Free energy of a spin-1/2 Heisenberg cluster on a Möbius ladder of 6 rungs

Quantum spins a, b, c, d, e, f, g, h, i, j, k, l of size 1/2 have H = ΣJ S·S′ = a·b + a·g + a·l + b·c + b·h + c·d + c·i + d·e + d·j + e·f + e·k + f·g + f·l + g·h + h·i + i·j + j·k + k·l. With ħ and Boltzmann's constant 1, bound F = −T ln Z at T = 1.

Bounds are rounded outwards (lower ones down, upper ones up), and the gaps between them come from the printed numbers.

There are 2¹² = 4096 states. With X = S(S + 1) = 3/4, the means mₙ of Hⁿ over them are m₁ = 0, m₂ = ΣJ²XX′/3 = (18×(3/4)²)/3 = 27/8 and, with no triangles, m₃ = −ΣJ³XX′/6 = −(18×(3/4)²)/6 = −27/16. Exact integer traces give the next ones as 513/16, −1575/32, 63801/128, −44919/32.

Adding angular momenta, b·(a + h) ≥ −1, g·(a + f + h) ≥ −5/4, l·(a + f + k) ≥ −5/4, c·(b + d + i) ≥ −5/4, e·(d + f + k) ≥ −5/4, j·(d + i + k) ≥ −5/4 and h·i ≥ −3/4, so H ≥ −8. Parallel spins give the ceiling 9/2.

Z/4096 is the mean over the spectrum of φ(x) = exp(−x), whose derivatives alternate in sign. A Gauss, Radau or Lobatto rule replaces the spectrum by a few weighted nodes with the same first K moments. It fixes none, one or both of those two ends as nodes, and the others are the roots of an orthogonal polynomial. By Hermite's remainder it overestimates Z if it has a node at −8, and otherwise underestimates it.
K = 2: Radau gives (27/539) φ(−8) + (512/539) φ(27/64) ≈ 149.32 + 0.62, so F ≥ −13.329.
   Radau gives (6/7) φ(−3/4) + (1/7) φ(9/2) ≈ 1.815 + 0.002, so F ≤ −8.914.
K = 3: Lobatto gives 0.020583 φ(−8) + 0.8820 φ(−9/29) + (151/1550) φ(9/2) ≈ 61.36 + 1.20 + 0.001, so F ≥ −12.454.
   Gauss, from the roots of 8x² + 4x − 27, gives 0.4326 φ((−1 − √55)/4) + 0.5674 φ((−1 + √55)/4) ≈ 3.547 + 0.114, so F ≤ −9.615.
K = 4: Radau, from the roots of 1812x² − 598x − 5481, gives 0.005504 φ(−8) + 0.5316 φ(−1.582) + 0.4629 φ(1.912) ≈ 16.41 + 2.59 + 0.07, so F ≥ −11.266.
   Radau, from the roots of 68x² + 128x − 159, gives 0.27781 φ(−2.7367) + 0.6829 φ(0.8544) + (47/1196) φ(9/2) ≈ 4.288 + 0.291 + 0.0004, so F ≤ −9.839.
K = 5: Lobatto, from the roots of 38028x² + 38836x − 99081, gives 0.0025607 φ(−8) + 0.37015 φ(−2.2036) + 0.59882 φ(1.1824) + 0.028473 φ(9/2) ≈ 7.63 + 3.35 + 0.18 + 0.0003, so F ≥ −10.731.
   Gauss, from the roots of 1128x³ + 1564x² − 9934x − 3375, gives 0.1264862 φ(−3.601273) + 0.61517 φ(−0.32689) + 0.2583 φ(2.542) ≈ 4.6351 + 0.8530 + 0.0203, so F ≤ −10.024.
K = 6: Radau, from the roots of x³ + 0.1594x² − 8.402x + 0.7198, gives 0.0009904 φ(−8) + 0.19595 φ(−3.0202) + 0.6057 φ(0.08589) + 0.1974 φ(2.775) ≈ 2.952 + 4.016 + 0.556 + 0.012, so F ≥ −10.338.
   Radau, from the roots of x³ + 3.31215x² − 5.18203x − 7.49458, gives 0.071438 φ(−4.1277) + 0.5090 φ(−1.000) + 0.4039 φ(1.816) + 0.01567 φ(9/2) ≈ 4.432 + 1.384 + 0.066 + 0.0002, so F ≤ −10.089.

Twenty traces took 27 s. Gaps are relative to −T ln 4096 − F, which is 1.83 at the last row's midpoint, and some odd K are skipped.
K | F ≥ | F ≤ | gap
6 | −10.338 | −10.089 | 14%
7 | −10.215 | −10.126 | 4.9%
8 | −10.166 | −10.139 | 1.5%
9 | −10.1511 | −10.1437 | 0.40%
10 | −10.1472 | −10.1452 | 0.11%
12 | −10.14587 | −10.14576 | 0.0060%
14 | −10.1457953 | −10.1457912 | 0.00022%
15 | −10.14579287 | −10.14579217 | 3.8×10⁻⁵%
For the lower bound at K = 6, the bond-by-bond floor −27/2 gives −11.697, and the floor −6.85 from a certified diagonalization gives −10.245.

The susceptibility has χT = tr M²e^(−H/T)/Z, with M = ΣSᶻ. The same rules bound that trace, on the spectrum weighted by M², and it is divided by the opposite bound on Z. The mean of M² over all states is ΣX/3 = 3, that of M²H is (2/9)ΣJXX′ = 9/4, and higher powers of H give 45/4, 279/16, 1653/16, 5967/32. With K = 12:
T | F ≥ | F ≤ | χT ≥ | χT ≤
4 | −33.709 | −33.708 | 2.473 | 2.474
2 | −17.535 | −17.534 | 2.019 | 2.020
1 | −10.146 | −10.145 | 1.326 | 1.328
1/2 | −7.53 | −7.48 | 0.55 | 0.68
1/4 | −7.43 | −6.76 | 0.01 | 7.44